The one-dimensional exponential model of Li⁺

Two electrons on a continuous line repel by w(r) = exp(−r/2), in atomic units. A nucleus of charge 3 attracts each with v(x) = −3 exp(−|x|/2). E is the lowest singlet, and E′ the lowest triplet.

Bounds, including those on v and orbital energies, are rounded outwards (lower ones down, upper ones up). Gaps come from the printed numbers.

Cutting the line at ±9 with Neumann conditions can only lower E, and v ≥ −0.034 outside. With one or two electrons out there, their repulsion dropped and the rest bounded as below, the energy is at least −2.072 − 0.034 = −2.106 or −2 × 0.034 = −0.068. So a lower bound for |x| < 9 holds on the whole line, up to −2.106.

At the nucleus, v(0) = −3. Inside the cuts, orbitals 1 to 7 have energies of at least −2.072, −1.081, −0.609, −0.288, −0.120, −0.031, 0.060. Dropping w gives E ≥ −2 × 2.072 = −4.144.

A preliminary trial state gives E ≤ −3.45. Bazley's inequality w ≥ P[P(w + c)⁻¹P]⁻¹P − c holds for any projection P and shift c > 0. If P keeps the orbital products with energy under the cutoff −3.45 + c, all others stay at or above −3.45, and a finite matrix gives the bound. For the orbitals (1,1) alone, ⟨w⟩ ≈ 0.706 would become 1/1.160 − 0.2 ≈ 0.662 at c = 0.2. The cutoff −3.25 keeps one singlet and gives −3.481. The best trial state's main configurations in the first eight orbitals have these uncertified weights.
orbitals | energy | in that matrix's lowest state | in the best trial state (hard-wall orbitals)
(1,1) | −2 × 2.072 = −4.144 | 1.0000 | 0.9884
(1,3) | −2.072 − 0.609 = −2.681 | left out | 0.0072
(2,2) | −2 × 1.081 = −2.162 | left out | 0.0028
(1,5) | −2.072 − 0.120 = −2.192 | left out | 0.0005
(2,4) | −1.081 − 0.288 = −1.369 | left out | 0.0002
(1,7) | −2.072 + 0.060 = −2.012 | left out | 0.0002
all others | – | under 0.0005 | 0.0007

Rayleigh–Ritz with walls at ±9 gives upper bounds, and gaps are relative to w's effect, 0.690.
c | cutoff | Neumann states | lower | upper | gap | time
0.2 | −3.25 | 1 | −3.481 | −3.435 | 6.7% | 30 ms
1 | −2.45 | 3 | −3.459 | −3.444 | 2.2% | 30 ms
2 | −1.45 | 11 | −3.4551 | −3.4511 | 0.58% | 40 ms
3 | −0.45 | 27 | −3.4543 | −3.4528 | 0.22% | 40 ms
5 | 1.55 | 84 | −3.45388 | −3.45340 | 0.070% | 50 ms
10 | 6.55 | 222 | −3.45373 | −3.45362 | 0.016% | 90 ms
30 | 26.55 | 757 | −3.4536898 | −3.4536807 | 0.0013% | 0.81 s
So −3.4536898 ≤ E ≤ −3.4536807. Removing one electron leaves Li²⁺ in [−2.07122, −2.07121], costing 1.3824607 to 1.3824798.

The same method encloses the other state.
state | bound without w (inside the cuts) | main orbitals and weight | lower | upper | minus E
lowest triplet | −3.153 | (1,2), 98% | −2.733337 | −2.733323 | [0.7203437, 0.7203668]

Heavier nuclei give:
nuclear charge | E | E′ − E
4 | [−5.00383, −5.00380] | [0.98710, 0.98714]
5 | [−6.59487, −6.59485] | [1.23303, 1.23306]
7 | [−9.85658, −9.85655] | [1.68171, 1.68175]